Two-sided bounds on the ionization energies of cis-HOPO

HOPO is a chain H–O–P–O′ with dihedral angle τ (0° is cis), with z pointing from O to P and H in the yz plane on the +y side. It has O–H = 0.98 Å, O–P = 1.64 Å, O′–P = 1.49 Å, ∠HOP = 113°, ∠O′PO = 110° and τ = 0°. Ĥ is the Coulomb Hamiltonian of 18 electrons (14 more are frozen) in 11 orbitals: 7a′² 8a′² 9a′² 10a′² 11a′² 2a″² 12a′² 3a″² 13a′² of Hartree–Fock (RHF) in cc-pVDZ, and the lowest 2 of the 4 virtual combinations closest to the STO-3G space. Its rounded integrals define a finite-basis problem, not the continuum one. Energies are in eV, with totals counted from E(RHF) = −491.068 Eh. The Fock levels are 7a′ −38.26 (66% on O), 8a′ −35.99 (69% on O′), 9a′ −22.18 (44% on O), 10a′ −18.39 (44% on O), 11a′ −16.68 (42% on O), 2a″ −15.94 (71% on O), 12a′ −14.01 (61% on O′), 3a″ −13.22 (67% on O′), 13a′ −11.76 (46% on P), 4a″ 3.82 (70% on P) and 14a′ 10.53 (59% on P). Percentages are uncertified weights of orbitals on atoms and, below, of vectors in excitations i → a of the RHF determinant (only the largest are listed).

ψ is the lowest of 642 ¹A′ states (in Cs). Bound the vertical ionization energies I₁ ≤ I₂ ≤ …, counted within each symmetry, to ²A′ and ²A″ states of HOPO⁺ in the same orbitals, with trial spaces of up to n + 1 holes and n particles (1h, 2h1p, …) and sharp floors under higher levels. Bounds are rounded outwards. Widths are taken from the printed bounds; other table entries, intermediate steps and diagnostics use unrounded values.

As exceptions, the intervals for I + ε and comparisons between bounds come from the printed numbers. In the tables, the Ritz value θ₁ is an upper bound, and so is rounded up.

A converged Temple bound fixes ψ's energy at −1.3022. Counted from there, Ritz values θ_j are upper bounds on I_j. Let W be the Gram matrix of their residuals, with W₁₁ = σ₁². Let β_m be level m + 1, rounded down after an untimed diagonalization and proved by a Cholesky factorization, so that I_(m+1) ≥ β_m. If θ_m < β_m, the eigenvalues of the m×m matrix θ_j δ_jk − W_jk/√((β_m − θ_j)(β_m − θ_k)) are lower bounds on I₁ to I_m (Lehmann; Temple for m = 1).

²A′ has 2760 states, beginning with 89% 13a′ hole, 86% 12a′ hole, 77% 11a′ hole and 73% 10a′ hole, and β₁ = 12.59, β₂ = 14.73 and β₃ = 16.27. The bare 13a′ hole has θ = 11.763 + 1.302, and 42% of its variance is from 2h1p terms; its largest part is 12% 11a′ 3a″ → 4a″. At 3h2p, θ₁ = 10.828, θ₂ = 12.684, W₁₁ = 4.146, W₂₂ = 5.133 and |W₁₂| = 0.3236. Temple gives I₁ ≥ 10.828 − 4.146/(12.59 − 10.828) ≈ 8.47. For m = 2 the diagonal is 10.828 − 4.146/3.902 = 9.77 and 12.684 − 5.133/2.046 = 10.18, and the coupling 0.3236/√(3.902×2.046) = 0.115, so I₁ ≥ 9.73 and I₂ ≥ 10.20.
space | size | ms | θ₁ | σ₁ | I₁ ≥ (m = 1) | I₁ ≥ (m = 2) | I₁ ≥ (m = 3) | I₂ without β₁ | I₃ without β₂
1h | 7 | 33 | 13.07 | 8.29 | – | – | – | ≤ 15.32 | ≤ 17.99
2h1p | 88 | 36 | 11.80 | 6.20 | −36.91 | −23.83 | −124 | [−1.00, 13.69] | [3.61, 15.99]
3h2p | 610 | 90 | 10.83 | 2.04 | 8.47 | 9.73 | 10.05 | [10.91, 12.69] | [11.26, 14.85]
4h3p | 1780 | 1800 | 10.77 | 0.742 | 10.46 | 10.62 | 10.66 | [12.43, 12.61] | [14.30, 14.75]
At 3h2p, m = 3 is 3.0 times as tight as Temple.

²A″ has 2685 states, beginning with 88% 3a″ hole, 83% 2a″ hole, 65% 13a′² → 4a″ and 60% 12a′ 13a′ → 4a″, and β₁ = 14.33, β₂ = 15.83 and β₃ = 18.00. The bare 3a″ hole has θ = 13.215 + 1.302, and 49% of its variance is from 2h1p terms; its largest part is 11% 3a″² → 4a″. At 3h2p, Temple gives I₁ ≥ 12.206 − 1.978²/(14.33 − 12.206) ≈ 10.36.
space | size | ms | θ₁ | σ₁ | I₁ ≥ (m = 1) | I₁ ≥ (m = 2) | I₁ ≥ (m = 3) | I₂ without β₁
1h | 2 | 16 | 14.52 | 8.17 | – | – | – | ≤ 17.25
2h1p | 83 | 21 | 13.08 | 5.91 | −14.70 | −123 | −57.99 | [0.43, 15.55]
3h2p | 605 | 50 | 12.21 | 1.98 | 10.36 | 10.65 | 6.90 | [11.62, 14.43]
4h3p | 1775 | 970 | 12.147 | 0.676 | 11.936 | 12.022 | 12.068 | [14.18, 14.35]
At 4h3p, m = 3 is 2.7 times as tight as Temple. At 3h2p, m = 3 is 2.9 times looser than Temple.

The best bounds, including those from β, compare with Koopmans' theorem (ε is the Fock level, as rounded) as follows, for the distinct tabulated levels enclosed to within 2 eV:
state | largest part | I | width/I | Koopmans' −ε | I + ε
1 ²A′ | 89% 13a′ hole | [10.66, 10.77] | 1.0% | 11.76 | [−1.10, −0.99]
1 ²A″ | 88% 3a″ hole | [12.068, 12.147] | 0.65% | 13.22 | [−1.152, −1.073]
2 ²A′ | 86% 12a′ hole | [12.59, 12.61] | 0.16% | 14.01 | [−1.42, −1.40]
2 ²A″ | 83% 2a″ hole | [14.33, 14.35] | 0.14% | 15.94 | [−1.61, −1.59]
3 ²A′ | 77% 11a′ hole | [14.73, 14.75] | 0.14% | 16.68 | [−1.95, −1.93]